Weighted cluster bounds for the t–J model on a chain with four-rings and four sites per cell at n = 3/8

Spin-½ electrons move on an infinite one-dimensional lattice with sites A, B, C and D in each cell, and the operators c are projected so that no site is doubly occupied. Each cell's bonds, with the far end's cell offset in brackets, are of five types:
  α: A–B, C–D
  β: A–C
  γ: B–D
  δ: A–B(1), D–C(1)
  ζ: B–D(1)
Coordination numbers are 3 for A and C, and 4 for B and D.

  H = Σ_bonds [−t T_ij + J(S_i·S_j − (1/4) n_i n_j)],

with T_ij = Σ_σ (c†_iσ c_jσ + h.c.), n_i = n_i↑ + n_i↓ and S_i the spin at i. Here t = 1 and J = 0.5. There are n = 3/8 electrons per site, or 3/2 per cell, and e is the ground-state energy per site. How well do clusters of 2 to 10 sites bound e from below?

Bounds are rounded outwards (lower ones down, upper ones up), and levels are rounded down unless marked “about”. Unless stated otherwise, gaps and percentages come from the printed numbers.

Single bonds. Sharing each site's terms equally among its bonds writes H − μ Σ n_i, with μ = −3.4, as a sum of two-site operators h.
  α, 2 per cell (1 = A, 2 = B): h = −T_12 + 0.5 S_1·S_2 − 0.125 n_1 n_2 + (17/15) n_1 + 0.85 n_2. With N = 0 to 2 electrons the lowest levels are 0, −0.0184 and 89/60.
  β, 1 per cell (1 = A, 2 = C): h = −T_12 + 0.5 S_1·S_2 − 0.125 n_1 n_2 + (17/15)(n_1 + n_2). The levels are 0, 2/15 and 53/30.
  γ, 1 per cell (1 = B, 2 = D): h = −T_12 + 0.5 S_1·S_2 − 0.125 n_1 n_2 + 0.85(n_1 + n_2). The levels are 0, −0.15 and 1.2.
  δ, 2 per cell (1 = A, 2 = B): the same h as α.
  ζ, 1 per cell (1 = B, 2 = D): the same h as γ.
A cell has ⟨Σ n_i⟩ = 1.5, so e ≥ [2 × (−0.0184) + 0 − 0.15 + 2 × (−0.0184) − 0.15 − 3.4 × 1.5]/4 = −1.3684.

Upper bounds come from trial states. Uncorrelated sites, filled at random, have energy −63/2048. A Fermi sea with one fixed spin direction on each site (a net spin of 0.19 per site) gives e ≤ −0.7257. Matrix-product states of bond dimension 16, 40 and 100 give e ≤ −0.8117, −0.8265 and −0.8313. A gap is the distance from a lower bound to −0.8313, relative to the energy −63/2048 + 0.8313 ≈ 0.8005 gained over the uncorrelated sites.

Anderson's clusters. Averaging a ground state over the lattice's symmetries keeps its energy and gives equivalent terms equal means. The equivalent sites are A ~ C and B ~ D. So if a cluster operator h has the same total coefficient, for each type of term, as one cell of H − μ Σ n_i, then 4e − 1.5μ = ⟨h⟩, which is at least the lowest level λ of h over all sectors of particle number and Sᶻ. Each bound has its own best μ, and a cluster's means refer to a mixture of the lowest states of h with the right density. Several clusters (I, II, …) may share h, and then their λ add. In equal sharing, each of them counts once for every symmetric copy that it has per cell. The table gives the lower bound on e when each total is shared equally, and when the shares are optimized. Sites are named by position, so B1 is site B of cell 1.
row | sites | shape | bonds | largest sector | equal weights | optimized | gap | seconds
(a) | A0 B0 D0; A0 C0 B1; A0 B0 D1 | path; path; path | 1α 1γ; 1β 1δ; 1α 1ζ | 6 | −1.2996 | −1.2324 | 50% | 0.1
(b) | A0 B0 C0; A0 B1 D1; A0 B0 D1 | path; path; path | 1α 1β; 1γ 1δ; 1α 1ζ | 6 | −1.2984 | −1.2288 | 50% | <0.1
(c) | A0 B0 B1 D1; A0 B0 C0 D0 | 4-ring; 4-ring | 1α 1γ 1δ 1ζ; 2α 1β 1γ | 12 | −1.1606 | −1.1288 | 37% | 0.1
(d) | A0 B0 B1 D1; A0 B0 C0 B1 | 4-ring; star | 1α 1γ 1δ 1ζ; 1α 1β 1δ | 12 | −1.2064 | −1.1173 | 36% | <0.1
(e) | A0 B0 C0 B1 D1 | 4-ring, one dangling site | 1α 1β 1γ 1δ 1ζ | 30 | −1.2034 | −1.1112 | 35% | <0.1
(f) | A0 B0 C0 D0 C1 D1 | two 4-rings | 3α 1β 1γ 1δ 1ζ | 90 | −1.1016 | −1.0716 | 30% | 0.1
(g) | A0 A1 B1 C1 D1 D2 | 4-ring, two dangling sites | 2α 1β 1γ 1δ 1ζ | 90 | −1.1138 | −1.0606 | 29% | 0.1
(h) | A0 B0 C0 D0 B1 C1 D1 | three 4-rings | 3α 1β 2γ 2δ 1ζ | 210 | −1.0075 | −0.9844 | 19% | 0.3
(i) | A0 A1 B1 C1 D1 B2 D2 | two 4-rings, one dangling site | 2α 1β 2γ 2δ 1ζ | 210 | −1.0459 | −0.9809 | 19% | 0.4
(j) | A0 B0 C0 D0 A1 B1 C1 D1 | four 4-rings | 4α 2β 2γ 2δ 1ζ | 560 | −0.9834 | −0.9349 | 13% | 0.4
(k) | A0 D0 A1 B1 C1 D1 B2 D2 | two 4-rings, two dangling sites | 2α 1β 2γ 3δ 1ζ | 560 | −1.0508 | −0.9734 | 18% | 0.6
(l) | A0 B0 C0 D0 A1 B1 C1 D1 C2 | four 4-rings, one dangling site | 4α 2β 2γ 3δ 1ζ | 1680 | −0.9260 | −0.9048 | 9.2% | 2
(m) | A0 B0 D0 A1 B1 C1 D1 B2 C2 D2 | five 4-rings | 4α 1β 3γ 4δ 2ζ | 4200 | −0.9347 | −0.8967 | 8.2% | 6
(n) | A0 B0 C0 D0 A1 B1 C1 D1 C2 D2 | five 4-rings | 5α 2β 2γ 3δ 2ζ | 4200 | −0.9235 | −0.8894 | 7.3% | 19
With equal weights (e), (k) and (m) each lose to some smaller cluster. Optimized, (l) with 9 sites beats every equal-weight row. At equal size, optimized (g) beats (f) and (i) beats (h) despite having fewer bonds.

Number the sites as listed, from 1. Row (e) has bonds α 12, β 13, γ 45, δ 14, ζ 25. Its optimized weights, at μ = −2.21, round to
  h = −2 T_12 − T_13 − T_45 − 2 T_14 − T_25 + S_1·S_2 + 0.5 S_1·S_3 + 0.5 S_4·S_5 + S_1·S_4 + 0.5 S_2·S_5 − 0.25 n_1 n_2 − 0.125 n_1 n_3 − 0.125 n_4 n_5 − 0.25 n_1 n_4 − 0.125 n_2 n_5 + 3.67 n_1 + 0.75 n_3 + 1.6 n_2 + 1.61 n_4 + 1.21 n_5.
With 0, 1, 2, … electrons the lowest levels are about 0.00, −1.127, −1.130, −0.20, 2.21, 6.41. The proved minimum gives e ≥ [−1.1301 − 2.21 × 1.5]/4 ≥ −1.1113. A separate certificate, not shown, has less rounded coefficients, and its own minimum over all particle numbers gives −1.1112.

Row (g) has bonds α 23 45, β 24, γ 35, δ 13, ζ 36. Its optimized weights, at μ = −0.99, round to
  h = −1.77 T_23 − 0.23 T_45 − T_24 − T_35 − 2 T_13 − T_36 + 0.82 S_2·S_3 + 0.18 S_4·S_5 + 0.5 S_2·S_4 + 0.5 S_3·S_5 + S_1·S_3 + 0.5 S_3·S_6 − 0.29 n_2 n_3 + 0.04 n_4 n_5 − 0.125 n_2 n_4 − 0.125 n_3 n_5 − 0.25 n_1 n_3 − 0.125 n_3 n_6 + 0.6 n_1 + 1.09 n_2 + 0.29 n_4 + 2.07 n_3 − 0.05 n_5 − 0.04 n_6.
The levels are about 0.00, −1.91, −2.758, −2.754, −2.52, −1.38, 1.67. The proved minimum gives e ≥ [−2.7581 − 0.99 × 1.5]/4 ≥ −1.0608. A separate certificate with less rounded coefficients gives −1.0606.

Row (j) has bonds α 12 34 56 78, β 13 57, γ 24 68, δ 16 47, ζ 28. In its certificate, at μ = −0.96, h is the sum over rows of the coefficient times the average of the operators.
operators | equal share | mean at equal shares (uncertified) | optimized coefficient, rounded
T_ij on α bonds, total −2:
  T_12, T_78 | 1/2 | 0.36 | −1.17
  T_34, T_56 | 1/2 | 0.29 | −0.83
S_i·S_j on α bonds, total 1:
  S_1·S_2, S_7·S_8 | 1/2 | −0.08 | 0.22
  S_3·S_4, S_5·S_6 | 1/2 | −0.0005 | 0.78
n_i n_j on α bonds, total −0.25:
  n_1 n_2, n_7 n_8 | 1/2 | 0.18 | −0.23
  n_3 n_4, n_5 n_6 | 1/2 | 0.03 | −0.02
n_i on A and C, total 1.92:
  n_1, n_7 | 1/2 | 0.48 | 1.58
  n_3, n_5 | 1/2 | 0.11 | 0.34
n_i on B and D, total 1.92:
  n_2, n_8 | 1/2 | 0.44 | 0.83
  n_4, n_6 | 1/2 | 0.48 | 1.09
The terms that leave no choice add −(T_13 + T_57)/2 − (T_24 + T_68)/2 − 2(T_16 + T_47)/2 − T_28 + 0.5(S_1·S_3 + S_5·S_7)/2 − 0.125(n_1 n_3 + n_5 n_7)/2 + 0.5(S_2·S_4 + S_6·S_8)/2 − 0.125(n_2 n_4 + n_6 n_8)/2 + (S_1·S_6 + S_4·S_7)/2 − 0.25(n_1 n_6 + n_4 n_7)/2 + 0.5 S_2·S_8 − 0.125 n_2 n_8.
The levels are about 0.00, −1.36, −2.300, −2.300, −2.299, −2.14, −1.21, 0.07, 1.44. The proved minimum gives e ≥ [−2.3005 − 0.96 × 1.5]/4 ≥ −0.9352. A separate certificate with less rounded coefficients gives −0.9349. Equal weights let ⟨n_1⟩ exceed ⟨n_3⟩ by 0.37, and the optimum brings both to about 0.34.

Reweighting (j) gains 0.0485, or 32% of its gap at equal weights. By the unrounded bounds of separate runs, reweighting only n_i gives 86% of that gain, only n_i n_j gives 58%, only S_i·S_j gives 33% and only T_ij gives 2%. Reweighting all but n_i gives 59%, all but n_i n_j gives 99%, all but S_i·S_j gives 92% and all but T_ij gives 96%.

The gap 0.1036 of (j) splits among the terms of H by the difference of their uncertified means:
term | coefficient per site | mean in the bound | in the best trial state | part of the gap
T_ij on α bonds | −0.5 | 0.40237 | 0.52353 | −0.0606
T_ij on β bonds | −0.25 | 0.35307 | 0.52072 | −0.0419
T_ij on γ bonds | −0.25 | 0.39047 | 0.53211 | −0.0354
T_ij on δ bonds | −0.5 | 0.63649 | 0.34180 | 0.1473
T_ij on ζ bonds | −0.25 | 0.69777 | 0.34955 | 0.0871
n_i n_j on γ bonds | −1/32 | 0.14884 | 0.09845 | 0.0016
S_i·S_j on δ bonds | 0.25 | −0.02601 | −0.00567 | 0.0051
n_i n_j on δ bonds | −0.0625 | 0.04636 | 0.11384 | −0.0042
S_i·S_j on ζ bonds | 0.125 | −0.04287 | −0.01691 | 0.0032
n_i n_j on ζ bonds | −1/32 | 0.06071 | 0.12270 | −0.0019
Five smaller terms, not listed, make up 0.0033.

Result: −0.8894 ≤ e ≤ −0.8313, a gap of 7.3%. The lower bound comes from row (n), by a separate certificate that is not shown. The best mean-field energy found, −0.7257, is too high by 0.1056 to 0.1637.